The saturation field of the Hubbard model on the triangular tube

Spin-½ electrons move on an infinite one-dimensional lattice with sites A, B and C in each cell. Each cell's bonds, with the far end's cell offset in brackets, are of two types:
  α (legs): A–A(1), B–B(1), C–C(1), with t = 1
  β (rungs): A–B, A–C, B–C, with t = 1.5
Each site has four bonds.

  H = −Σ_bonds t T_ij + Σ_sites U d_i,

with T_ij = Σ_σ (c†_iσ c_jσ + h.c.), n_i = n_i↑ + n_i↓ and d_i = n_i↑ n_i↓. Here U = 3. There is n = 1 electron per site. A field adds −ω times the total Sᶻ. What is the least ω = ω_c at which the state with all spins up is a ground state?

Bounds are rounded outwards (lower ones down, upper ones up), and Lanczos's values of Δ up. Percentages come from the printed bounds.

A lower bound on ω_c. The polarized state cannot hop, and is an eigenstate of H with energy 0 per site. If one flipped spin changes H by Δ, a dilute gas of them wins for ω < −Δ. Apply −S⁻_A + 3 S⁻_B − 2 S⁻_C, summed over the cells R with phase exp(ikR) at k = π. Lanczos's recursion from this state has the diagonal elements 0, 3, 3, 3, 3 and squared couplings 21.5, 4441/172, ≈19.669, ≈15.091. Numbers marked ≈ are rounded from exact fractions, which the later steps use. Two vectors give Δ = 1.5 − √(2.25 + 21.5) ≤ −3.3733, and further ones −4.7955, −5.3410 and −5.5136.
A larger basis has every configuration, up to translation, that H reaches in a few steps from a flip within one site. With 159 of them, the lowest Δ is about −2.864 at k = 0, −3.199 at π/6, −3.895 at π/3, −4.610 at π/2, −5.191 at 2π/3, −5.564 at 5π/6 and −5.692 at π. At k = π the proved bounds are:
steps | configurations | ω_c is at least
1 | 15 | 3.6194
2 | 33 | 5.1273
3 | 51 | 5.4910
4 | 69 | 5.6086
6 | 105 | 5.6753
9 | 159 | 5.6923
12 | 213 | 5.6946
The flip can also fall apart. A hole at k = π changes H by at most −3.5000, and a distant down electron at k = 0 by at most −2.0000, so ω_c ≥ 5.5, which is no better.

An upper bound. Spread the terms of one cell of H − ωSᶻ − μ Σ n_i over equivalent places in a cluster operator h, or in several (I, II, …). The whole is then a positive sum of symmetric copies of these, so if all spins up is lowest in each, it is an exact ground state. The table has the least ω for which this was proved, with each type of term's total shared equally and with the shares optimized. In equal sharing, each of several clusters counts once for every symmetric copy that it has per cell. All sites are equivalent. Sites are named by position, so B1 is site B of cell 1.
row | sites | bonds | equal weights | optimized | excess over 5.6946 | seconds
(a) | A0 B0; A0 A1 | 1β; 1α | 10.594 | 8.612 | 51% | <0.1
(b) | A0 B0 A1 | 1α 1β | 9.139 | 8.142 | 43% | <0.1
(c) | A0 B0 C0 A1 | 1α 3β | 8.209 | 6.468 | 14% | 0.1
(d) | A0 B0 C0 A1 B1 | 2α 4β | 7.340 | 6.312 | 11% | 0.2
(e) | A0 A1 B1 C1 A2 | 2α 3β | 8.372 | 6.287 | 10% | 0.2
(f) | A0 B0 C0 A1 B1 C1 | 3α 6β | 6.187 | 6.187 | 8.6% | 0.5
(g) | A0 B0 A1 B1 C1 A2 | 3α 4β | 7.892 | 6.187 | 8.6% | 0.9
(h) | A0 B0 C0 A1 B1 C1 A2 | 4α 6β | 6.807 | 6.100 | 7.1% | 2
(i) | A0 B0 A1 B1 C1 A2 B2 | 4α 5β | 7.753 | 6.109 | 7.3% | 2

Row (a), with sites numbered from 1 as listed, has bonds β 12 in I and α 12 in II. At ω = 8.62 and μ = 0.846, take
  h on I = −4.5 T_12 + 5.402(d_1 + d_2)/2 − 1.348(n_1 + n_2)/2 − 15.513(Sᶻ_1 + Sᶻ_2)/2.
  h on II = −3 T_12 + 3.598(d_1 + d_2)/2 − 1.19(n_1 + n_2)/2 − 10.347(Sᶻ_1 + Sᶻ_2)/2.
All spins up has −9.1045 and −6.3635. With Sᶻ lower by ½, 1, 3/2, … the lowest levels exceed that by about 0.05, 0.006, 7.81, 15.51 on I; 0.18, 0.006, 5.36, 10.35 on II. So ω_c ≤ 8.62. The table's 8.612 has a separate certificate, not shown, with less rounded coefficients.

Row (b) has bonds α 13, β 12. At ω = 8.15 and μ = 1.148, take
  h = −3 T_13 − 4.5 T_12 + 6.212 d_1 + 2.356 d_2 + 0.432 d_3 − 2.754 n_1 − 0.826 n_2 + 0.136 n_3 − 12.221 Sᶻ_1 − 7.336 Sᶻ_2 − 4.893 Sᶻ_3.
All spins up has −15.669. The levels exceed that by about 0.12, 0.009, 2.71, 5.60, 15.97, 24.45. So ω_c ≤ 8.15. The table's 8.142 has a separate certificate.

Row (e) has bonds α 12 25, β 23 24 34. At ω = 6.29 and μ = 1.024, take
  h = −3(T_12 + T_25)/2 − 3.049(T_23 + T_24)/2 − 1.451 T_34 + 1.474(d_1 + d_5)/2 + 5.053 d_2 + 2.473(d_3 + d_4)/2 − 1.067(n_1 + n_5)/2 − 1.964 n_2 − 0.041(n_3 + n_4)/2 − 4.42(Sᶻ_1 + Sᶻ_5)/2 − 7.617 Sᶻ_2 − 6.833(Sᶻ_3 + Sᶻ_4)/2.
All spins up has −12.507. The levels exceed that by about 0.05, 0.001, 0.02, 0.92, 2.04, 2.98, 4.99, 8.25, 14.63, 18.87. So ω_c ≤ 6.29. The table's 6.287 has a separate certificate.

Row (f) has bonds α 14 25 36, β 12 13 23 45 46 56. At ω = 6.19 and μ = 0.923, take
  h = −3(T_14 + T_25 + T_36)/3 − 4.5(T_12 + T_13 + T_23 + T_45 + T_46 + T_56)/6 + 9(d_1 + d_2 + d_3 + d_4 + d_5 + d_6)/6 − 2.769(n_1 + n_2 + n_3 + n_4 + n_5 + n_6)/6 − 18.57(Sᶻ_1 + Sᶻ_2 + Sᶻ_3 + Sᶻ_4 + Sᶻ_5 + Sᶻ_6)/6.
All spins up has −12.054. The levels exceed that by about 0.09, 0.002, 0.003, 1.50, 3.10, 4.60, 6.19, 7.69, 9.29, 12.38, 15.56, 18.57. So ω_c ≤ 6.19. The table's 6.187 has a separate certificate.

Row (h) is best, and equal weights reach only 6.187. Result: 5.6946 ≤ ω_c ≤ 6.1. So no larger complex can lie more than 0.4054 per flip below the best of the trial states. The upper bound comes from row (h), by a separate certificate that is not shown.